An electron in a nanocrystal of tetrahedral symmetry with 22 facets

In nm, the crystal is cut out by x ≤ 3, x + y − z ≤ 5 and 2x + y + z ≤ 9, with their images under permutations of x, y and z and changes of two signs. Bound the lowest eigenvalue λ of the continuum −∇² with hard walls, and the confinement energy 38.1λ/m meV for an effective mass of m = 0.13 electron masses.

Bounds are rounded outwards (lower ones down, upper ones up). Gaps, percentages and energies in meV come from the printed bounds.

facet | copies | corners | area | distance from (0, 0, 0) | copies×area/distance
x = 3 | 6 | (3, −5/2, −1/2), (3, −1/2, −5/2), (3, 5/2, 1/2), (3, 1/2, 5/2) | 12 | 3 | 24
x + y − z = 5 | 4 | (3, −1/2, −5/2), (14/5, −3/5, −14/5), (5/2, −1/2, −3), (−1/2, 5/2, −3), (−3/5, 14/5, −14/5), (−1/2, 3, −5/2), (5/2, 3, 1/2), (14/5, 14/5, 3/5), (3, 5/2, 1/2) | 77√3/10 | 5√3/3 | 462/25
2x + y + z = 9 | 12 | (3, 5/2, 1/2), (14/5, 14/5, 3/5), (9/4, 9/4, 9/4), (14/5, 3/5, 14/5), (3, 1/2, 5/2) | 41√6/40 | 3√6/2 | 41/5

The volume is 72 + 154/3 + 369/10 = 4807/30, and a ball of that volume has a lower level (Faber–Krahn), so λ ≥ 0.8693. A trial state that is constant on scaled copies of the surface gives λ ≤ π²Σ(area/distance)/(3×volume) ≈ π²×50.680/(3×160.23), at most 1.041.

The section at height z or −z has the area S = 34 − 2z² for 0 ≤ z ≤ 1/2, 32 + 8z − 10z² for 1/2 ≤ z ≤ 3/5, 35 − 2z − 5z²/3 for 3/5 ≤ z ≤ 9/4, 8 + 22z − 7z² for 9/4 ≤ z ≤ 5/2, 74/3 + 26z/3 − 13z²/3 for 5/2 ≤ z ≤ 14/5 and 90 − 38z + 4z² for 14/5 ≤ z ≤ 3. By Faber–Krahn in the plane it costs at least V = (2.4048255…)²π/S, so the lowest level of −f″ + Vf is a lower bound. With each slab's least V, integrate −f″ + Vf = 0.854f downwards from f(3) = 0:

down to z | largest S | V ≥ | −f′/f
2.8 | 14.96 | 1.21 | 5.02
2.6 | 17.91 | 1.01 | 2.52
2.4 | 20.48 | 0.887 | 1.68
2.2 | 22.53 | 0.806 | 1.25
2 | 24.33 | 0.746 | 0.983
1.8 | 26.00 | 0.698 | 0.795
1.6 | 27.53 | 0.659 | 0.652
1.4 | 28.933 | 0.627 | 0.536
1.2 | 30.20 | 0.601 | 0.438
1 | 31.33 | 0.579 | 0.352
0.8 | 32.33 | 0.561 | 0.274
0.6 | 33.20 | 0.547 | 0.201
0.4 | 33.68 | 0.539 | 0.133
0.2 | 33.92 | 0.535 | 0.067
0 | 34.00 | 0.534 | 0.0025

With no node and f still growing at the middle, λ ≥ 0.854. Among states even under x ↔ y and x ↔ −y, Liu's Crouzeix–Raviart bound (14174 faces) puts the first two levels above 0.858 and 1.59. Given the second, Lehmann–Goerisch turns each Ritz upper bound into a lower one, here with polynomials on 138 tetrahedra:

degree | functions | lower | upper | gap/upper | time
2 | 164 | 0.896 | 0.951 | 5.8% | 40 ms
3 | 573 | 0.9264 | 0.9286 | 0.24% | 0.1 s
4 | 1384 | 0.92753 | 0.92791 | 0.041% | 0.2 s
6 | 4764 | 0.927740 | 0.927786 | 0.0050% | 1.2 s

With 0.927740 ≤ λ ≤ 0.927786, the energy is 271.899 to 271.913 meV, of which Faber–Krahn proves 94% and the slices 92%. The lowest level that is odd under x ↔ y lies in [1.8552, 1.8571], by the same method, so it is 271.80 to 272.38 meV higher.